A moment bootstrap for the spinless t–V model on a chain with four-rings and four sites per cell at n = 1/2

Spinless fermions move on an infinite one-dimensional lattice with sites A, B, C and D in each cell. Each cell's bonds, with the far end's cell offset in brackets, are of five types:
  α: A–B
  β: A–D, C–A(1)
  γ: B–C, D–B(1)
  δ: C–D
  ζ: A–A(1)
Coordination numbers are 5 for A, and 3 for B, C and D.

  H = Σ_bonds [−t T_ij + V q_i q_j],

with T_ij = c†_i c_j + h.c. and q_i = n_i − ½. Here t = 1 and V = −0.5. There are n = 1/2 fermions per site, or 2 per cell, and e is the ground-state energy per site. Which families of operators raise the lower bound on e most?

Bounds on e are rounded outwards (lower ones down, upper ones up), and a tiny safety margin can shift even round values. Gaps and percentages come from the rounded bounds.

For any operators O_a, the matrix ⟨O_a† O_b⟩ is positive semidefinite. The expectation values (moments) of a ground state averaged over the symmetries of H, particle–hole included, obey this. So the least energy of all symmetric moments that do, and that have the given density, is a lower bound, which a sum of squares certifies. Sites are named by position, so B1 is site B of cell 1. The equations of motion
  [c(A1), H] = −[c(A0) + c(C0) + c(B1) + c(D1) + c(A2)] − 0.5 [q(A0) + q(C0) + q(B1) + q(D1) + q(A2)] c(A1),
  [c(B1), H] = −[c(D0) + c(A1) + c(C1)] − 0.5 [q(D0) + q(A1) + q(C1)] c(B1),
  [c(C0), H] = −[c(B0) + c(D0) + c(A1)] − 0.5 [q(B0) + q(D0) + q(A1)] c(C0)
suggest which O to try.

Positive density matrices on single bonds, kept throughout, give e ≥ −1.53126. At that optimum the amplitudes g = ⟨c†_i c_j⟩ around site A have Σg² = 5 × 0.500² ≈ 1.250, above Pauli's limit ⟨n⟩(1 − ⟨n⟩) = 0.500 × 0.500 ≈ 0.250. Operators are taken from windows: those of radius 0 to 3, counted in bonds, around the sites C0 D0 hold 2, 6, 12 and 18 sites. Taking as O every c_i and c†_i in the largest window gives −0.76533. With windows of radius 0, 1, 2 and 3 this bound is −1.53126, −0.82552, −0.76564 and −0.76533.

Upper bounds come from trial states. Uncorrelated sites, filled at random, have energy 0. A Hartree–Fock state with about equal densities on equivalent sites gives e ≤ −0.68092. Matrix-product states of bond dimension 16 and 40 give e ≤ −0.68709 and −0.68718. A gap is the distance from a lower bound to −0.68718, relative to the energy 0.68718 gained over the uncorrelated sites.

Each round now tries every remaining family and keeps the best. One-site operators fill the window of radius 3, and the others that of radius 2, which has 18 bonds. Here a pair i, j is a bond; a triple i, j, k is any three connected sites; l is two bonds from i. Adjoints are included. The 6-site ρ is the density matrix of the sites A0 B0 C0 D0 A1 B1. A ground state also has ⟨[H, O]⟩ = 0, which is tried for number-conserving O of low degree whose equation needs no new moments. Trials above a size limit were skipped. Each entry is the rise of the rounded lower bound, in percent of the distance 0.07815 from −0.76533 to the upper bound, and 0 stands for anything under 0.05.
family | new moments at first | round 1 | round 2 | round 3 | round 4
{n_i, c†_i c_j} | 132 | 30.9 | 3.3 | 1.1 | 1.6
c_i c_j | 56 | 0 | 0 | 0 | 0
q_i c_j | 164 | 70.7 | kept | kept | kept
q_i q_j | 49 | 0 | 0 | 0 | 0
c†_i c_j c_k | 1147 | 69.0 | not tried | not tried | not tried
q_i q_j c_k | 1248 | 30.8 | not tried | not tried | not tried
c_i c_j c_k | 257 | 0 | 0 | 0 | 0
c_i c_l | 116 | 0 | 0 | 0 | 0
6-site ρ | 135 | 52.6 | 8.1 | kept | kept
⟨[H, O]⟩ = 0 | 0 | no equations | 2.1 | 1.5 | kept
Once q_i c_j is in, the gain from ⟨[H, O]⟩ = 0 grows from 0% to 2.1%. Most of what 6-site ρ offered in round 1 is also supplied by q_i c_j. Most of what {n_i, c†_i c_j} offered in round 1 is also supplied by q_i c_j.

In the ladder each row adds to those above it. The last columns are some uncertified means at one optimum. Sums and limits use their unrounded values.
added | moments | largest matrix | seconds for this solve alone | lower bound | gap | T_ij on α | T_ij on β | T_ij on γ | T_ij on δ | T_ij on ζ | Σg² | Pauli's limit
bonds only | 10 | 2 | <0.1 | −1.53126 | 123% | 1.000 | 1.000 | 1.000 | 1.000 | 1.000 | 1.250 | 0.250
c_i | 28 | 18 | <0.1 | −0.76533 | 11% | 0.002 | 0.348 | 0.686 | 0.340 | 0.506 | 0.189 | 0.250
q_i c_j | 192 | 54 | <0.1 | −0.71007 | 3.3% | 0.235 | 0.368 | 0.559 | 0.370 | 0.338 | 0.139 | 0.250
6-site ρ | 298 | 54 | 0.1 | −0.70377 | 2.4% | 0.214 | 0.376 | 0.577 | 0.352 | 0.347 | 0.142 | 0.250
⟨[H, O]⟩ = 0 | 298 | 54 | 0.2 | −0.70257 | 2.2% | 0.191 | 0.377 | 0.591 | 0.364 | 0.324 | 0.133 | 0.250
{n_i, c†_i c_j} | 396 | 55 | 0.2 | −0.70134 | 2.1% | 0.180 | 0.364 | 0.597 | 0.370 | 0.350 | 0.136 | 0.250

From the bound −0.70134 after round 4, leaving out c_i costs 0.03754; q_i c_j costs 0.02272; 6-site ρ costs 0.00503; ⟨[H, O]⟩ = 0 costs 0.00160; {n_i, c†_i c_j} costs 0.00123.

The gap 0.01416 of the best bound splits among the terms of H by the difference of their uncertified means:
term | coefficient per site | mean in the bound | in the best trial state | part of the gap
T_ij on α bonds | −0.25 | 0.17975 | 0.07004 | 0.02743
q_i q_j on α bonds | −0.125 | 0.02639 | 0.01042 | 0.00200
T_ij on β bonds | −0.5 | 0.36400 | 0.32592 | 0.01904
q_i q_j on β bonds | −0.25 | 0.01704 | −0.00944 | 0.00662
T_ij on γ bonds | −0.5 | 0.59697 | 0.66295 | −0.03299
q_i q_j on γ bonds | −0.25 | −0.06511 | −0.10151 | 0.00910
T_ij on δ bonds | −0.25 | 0.36975 | 0.34796 | 0.00545
q_i q_j on δ bonds | −0.125 | 0.00387 | −0.01488 | 0.00234
T_ij on ζ bonds | −0.25 | 0.35000 | 0.49174 | −0.03544
q_i q_j on ζ bonds | −0.125 | 0.03377 | −0.05115 | 0.01062
These approximate parts add up to 0.01417.

Result: −0.70134 ≤ e ≤ −0.68718, a gap of 2.1%.